Exact dimer ground states of a spin-½ chain with two dimers and a lone spin per cell

Each cell n ∈ ℤ has spins aₙ, bₙ, cₙ, dₙ and fₙ of length ½ (ħ = 1), in that order. With Tₙ = aₙ + bₙ and Uₙ = cₙ + dₙ,

H = D + λV, D = Σₙ [0.5 Tₙ² + Uₙ²], V = Σₙ [dₙ·Tₙ + aₙ₊₁·Tₙ + bₙ·Uₙ − fₙ·Uₙ].

Singlets on these dimers have energy 0. Bracket the range −λ₋ ≤ λ ≤ λ₊ in which no state is lower.

Bounds are rounded outwards (lower ones down, upper ones up). Percentages come from the printed bounds.

If C is a spin, or a sum of spins, outside a dimer of total spin T, and has length at most ℓ, then −r T²/2 ≤ C·T ≤ ℓ T²/2, with r = 1 for ℓ = ½ and ℓ + 1 otherwise, the triplet being the worst case. H ≥ 0 as long as each dimer's term in D pays for its terms in λV.

For λ > 0, the terms of V, grouped by dimer, obey (dₙ + aₙ₊₁)·Tₙ ≥ −2 Tₙ²/2 and bₙ·Uₙ − fₙ·Uₙ ≥ −(1 + 1/2) Uₙ²/2, so λ₊ ≥ 1/2. H is also the sum of the translates of

0.5 T₁² + U₁² + λ[d₁·T₁ + a₂·T₁ + b₁·U₁ − f₁·U₁],

which on a₁…a₂ first turns negative at |λ| = 0.8312 for total spin 0, 0.7573 for 1 and 1.3647 for 2 (and no sooner for any other), so λ₊ ≥ 0.757.

Any state with ⟨λV⟩ < 0 wins once |λ| > ⟨D⟩/|⟨V⟩|. Trial states that gained little or nothing are left out. As a product state that repeats every cell, couple b₁ with a₂ to a singlet, so that ⟨b₁·a₂⟩ = −3/4; likewise c₁ with d₁; point f₁ up. Per cell this has ⟨D⟩ = 3/4 and ⟨V⟩ = −3/4, so λ₊ ≤ 1. The best state of a finite run, with singlets and unpolarized lone spins elsewhere, gives λ₊ ≤ 0.9971 on a₁…b₂ (total spin 3/2), 0.9498 on a₁…d₂ (3/2), 0.9326 on a₁…f₂ (2) and 0.8849 on a₁…b₃ (2). Matrix-product states of bond dimension χ give λ₊ ≤ 1.5776/1.8217 ≤ 0.8661 (χ = 4), 1.0802/1.3354 ≤ 0.8089 (χ = 8) and 0.9610/1.1998 ≤ 0.801 (χ = 16). Sharing each term among its copies in a cluster, equally or optimally, gives these lower bounds on λ₊:

best cluster tried of each length | equal shares | optimized | short of 0.801 by | time
a₁…a₂ | 0.757 | 0.757 | 5.5% | 0.03 s
f₁…a₃ | 0.757 | 0.757 | 5.5% | 0.02 s
d₁…a₃ | 0.757 | 0.757 | 5.5% | 0.03 s
a₁…d₂ | 0.652 | 0.759 | 5.2% | 0.06 s
a₁…f₂ | 0.665 | 0.760 | 5.1% | 0.2 s
a₁…a₃ | 0.757 | 0.777 | 3.0% | 0.7 s
f₁…a₄ | 0.757 | 0.777 | 3.0% | 3 s

So 0.777 ≤ λ₊ ≤ 0.801. The lower bound comes from the row a₁…a₃, and the upper from the state with χ = 16, by separate certificates that are not printed.

For λ < 0, the terms of −V, grouped by dimer, obey −(dₙ + aₙ₊₁)·Tₙ ≥ −Tₙ²/2 and fₙ·Uₙ − bₙ·Uₙ ≥ −(1 + 1/2) Uₙ²/2, so λ₋ ≥ 1. H is also the sum of the translates of

0.5 T₁² + U₁² + λ[d₁·T₁ + a₂·T₁ + b₁·U₁ − f₁·U₁],

which on a₁…a₂ first turns negative at |λ| = 1.6654 for total spin 0, 1.2419 for 1, 1.2158 for 2 and 3.0000 for 3, so λ₋ ≥ 1.215.

As a product state that repeats every cell, couple c₁ with f₁ to a singlet, so that ⟨c₁·f₁⟩ = −3/4; point a₁, b₁, d₁ up. Per cell this has ⟨D⟩ = 5/2 and ⟨V⟩ = 2, so λ₋ ≤ 5/4. Matrix-product states give λ₋ ≤ 2.7810/2.2528 ≤ 1.2345 (χ = 4) and 2.3514/1.9314 ≤ 1.2175 (χ = 8). Clusters give these lower bounds on λ₋:

best cluster tried of each length | equal shares | optimized | short of 1.2175 by | time
a₁…a₂ | 1.2158 | 1.2158 | 0.14% | 0.02 s
f₁…a₃ | 1.2158 | 1.2158 | 0.14% | 0.03 s
d₁…a₃ | 1.2158 | 1.2158 | 0.14% | 0.03 s
c₁…a₃ | 1.029 | 1.2158 | 0.14% | 0.07 s
a₁…f₂ | 1.014 | 1.2164 | 0.090% | 0.2 s
a₁…a₃ | 1.2158 | 1.2164 | 0.090% | 0.8 s
f₁…a₄ | 1.2158 | 1.2164 | 0.090% | 4 s

So 1.2164 ≤ λ₋ ≤ 1.2175. The lower bound comes from the row a₁…f₂, and the upper from the state with χ = 8, by separate certificates that are not printed.